A sum of squares for a Heisenberg magnet on a tree of five sites

Site i has spin sᵢ and spin vector Sᵢ (ħ = 1). Enclose the lowest eigenvalue E₀ of
  (a) H = 3S₁·S₂ + S₂·S₃ + S₂·S₄ + 3S₄·S₅, with all spins 1/2
  (b) H = 2S₁·S₂ + 2S₂·S₃ − S₂·S₄ + 2S₄·S₅, with all spins 1/2
  (c) H = S₁·S₂ + 2S₂·S₃ + S₂·S₄ + 2S₄·S₅, with all spins 1/2

Bounds are rounded outwards (lower ones down, upper ones up). Percentages come from the rounded numbers as printed.

(a) The aim is to write the energy as a constant plus squares A†A, whose means cannot be negative. Write [i j] for 4Sᵢ·Sⱼ. For spins ½, [i j]² = 3 − 2[i j] and [i j][j k] + [j k][i j] = 2[i k]. Let K = 4H = 3[1 2] + [2 3] + [2 4] + 3[4 5], and take
  A₁ = 13 + [2 4] + 4[4 5]
    A₁² = 220 + 24[2 4] + 72[4 5] + 8[2 5]
  A₂ = 13 + 4[1 2] + [2 3]
    A₂² = 220 + 72[1 2] + 24[2 3] + 8[1 3]
Let W = A₁² + A₂², and compare it with the energy term by term:
operator | coefficient in W | in 24K
[1 2] | 72 | 72
[2 3] | 24 | 24
[2 4] | 24 | 24
[4 5] | 72 | 72
[2 5] | 8 | 0
[1 3] | 8 | 0
1 | 220 + 220 = 440 | 0
So 24K = W − 440 − 8[2 5] − 8[1 3]. As ⟨W⟩ ≥ 0 and each bracket is −3 or 1, 4E₀ ≥ (−440 − 8 − 8)/24 = −19.

For an upper bound, take 4a − b, where a = (1,2)(4,5), b = (2,3)(4,5) are products of singlets (↑↓ − ↓↑)/√2, with the free spin up. Between two of them, Sᵢ·Sⱼ is −3/4 or 3/4 times the overlap if their bonds link i to j in an odd or even number of steps, and otherwise 0. So
  ⟨a|H|a⟩ = (3/4)(−3 − 3) = −9/2
  ⟨a|b⟩ = −1/2, ⟨a|H|b⟩ = (−3/8)(−3 − 1 − 3) = 21/8
  ⟨b|H|b⟩ = (3/4)(−1 − 3) = −3
and ⟨H⟩ = [16·(−9/2) − 8·(21/8) − 3]/[16 − 8·(−1/2) + 1] = −32/7 ≤ −4.5714.

Hence −4.75 ≤ E₀ ≤ −4.5714, a gap of 3.9% of the trial energy's depth below the spectrum's mean (at 0). Numerically (uncertified) E₀ ≈ −4.6068, so the lower bound has 80% of the slack.

(b) H is unchanged by the site permutation (1 3). Average the ground state over the group that this generates, and write ≃ between operators that then have equal means. Let K = 4H ≃ 4[1 2] − [2 4] + 2[4 5], and take
  A₁ = 10 + [3 4] + 3[4 5]
    A₁² = 130 + 18[3 4] + 42[4 5] + 6[3 5] ≃ 130 + 18[1 4] + 42[4 5] + 6[1 5]
  A₂ = 11 + 3[1 2] + 3[2 3] − [2 4]
    A₂² = 178 + 48[1 2] + 48[2 3] − 24[2 4] + 18[1 3] − 6[1 4] − 6[3 4] ≃ 178 + 96[1 2] − 24[2 4] + 18[1 3] − 12[1 4]
  A₃ = [1 4] + [1 5]
    A₃² = 6 − 2[1 4] + 2[4 5] − 2[1 5]
Let W = A₁² + A₂² + 3A₃²:
operator | in W | in 24K
[1 2] | 96 | 96
[2 4] | −24 | −24
[4 5] | 42 + 3·2 = 48 | 48
[1 4] | 18 − 12 + 3·(−2) = 0 | 0
[1 5] | 6 + 3·(−2) = 0 | 0
[1 3] | 18 | 0
1 | 130 + 178 + 3·6 = 326 | 0
So 24K ≃ W − 326 − 18[1 3]. Thus 4E₀ ≥ (−326 − 18)/24 = −43/3 ≥ −14.3334.

For an upper bound, take the state with
  S₁ + S₃ (spin 1) and S₂ coupled to spin 1/2 up, with scalar product −1 and ⟨S₁ᶻ⟩ = ⟨S₃ᶻ⟩ = 1/3, ⟨S₂ᶻ⟩ = −1/6
  the singlet S₄·S₅ = −3/4
In a group of sites at its largest spin p, Sᵢ acts as sᵢ/p times the group's spin, and an inner bond gives sᵢsⱼ. The moments follow from a rule: if spins p and q are coupled to total spin S with Sᶻ = S, the first has the mean z component [S(S+1) + p(p+1) − q(q+1)]/(2S + 2). A bond between separate factors of the state gives ⟨Sᵢᶻ⟩⟨Sⱼᶻ⟩. This gives ⟨H⟩ = 2·(−1/2) + 2·(−1/2) + 2·(−3/4) = −7/2 = −3.5.

Hence −3.5834 ≤ E₀ ≤ −3.5, a gap of 2.4% of the trial energy's depth below the spectrum's mean (at 0). Numerically E₀ ≈ −3.5392, so the lower bound has 53% of the slack.

(c) Let K = 4H = [1 2] + 2[2 3] + [2 4] + 2[4 5], and take
  A₁ = 3 + [1 2] + [1 3] + [2 3]
    A₁² = 18 + 6[1 2] + 6[1 3] + 6[2 3]
  A₂ = 7 + [2 4] + 2[4 5]
    A₂² = 64 + 12[2 4] + 20[4 5] + 4[2 5]
  A₃ = 4 − [1 3] + [2 3]
    A₃² = 22 − 10[1 3] + 6[2 3] − 2[1 2]
Let W = 5A₁² + 2A₂² + 3A₃²:
operator | in W | in 24K
[1 2] | 5·6 + 3·(−2) = 24 | 24
[2 3] | 5·6 + 3·6 = 48 | 48
[2 4] | 2·12 = 24 | 24
[4 5] | 2·20 = 40 | 48
[1 3] | 5·6 + 3·(−10) = 0 | 0
[2 5] | 2·4 = 8 | 0
1 | 5·18 + 2·64 + 3·22 = 284 | 0
So 24K = W − 284 + 8[4 5] − 8[2 5]. Thus 4E₀ ≥ (−284 − 24 − 8)/24 = −79/6 ≥ −13.1667.

For an upper bound, take −2a + 5b + c, where a = (1,2)(4,5), b = (2,3)(4,5), c = (2,4)(3,5). Between two of them, Sᵢ·Sⱼ is −3/4 or 3/4 times the overlap if their bonds link i to j in an odd or even number of steps, and otherwise 0. So
  ⟨a|H|a⟩ = (3/4)(−1 − 2) = −9/4
  ⟨a|b⟩ = −1/2, ⟨a|H|b⟩ = (−3/8)(−1 − 2 − 2) = 15/8
  ⟨a|c⟩ = −1/4, ⟨a|H|c⟩ = (−3/16)(−1 − 2 − 1 − 2) = 9/8
  ⟨b|H|b⟩ = (3/4)(−2 − 2) = −3
  ⟨b|c⟩ = 1/2, ⟨b|H|c⟩ = (3/8)(−2 − 1 − 2) = −15/8
  ⟨c|H|c⟩ = (3/4)(−1) = −3/4
and ⟨H⟩ = [4·(−9/4) − 20·(15/8) − 4·(9/8) + 25·(−3) + 10·(−15/8) − 3/4]/[4 − 20·(−1/2) − 4·(−1/4) + 25 + 10·(1/2) + 1] = −291/92 ≤ −3.1630.

Hence −3.2917 ≤ E₀ ≤ −3.1630, a gap of 4.1% of the trial energy's depth below the spectrum's mean (at 0). Numerically E₀ ≈ −3.1684, so the lower bound has 96% of the slack.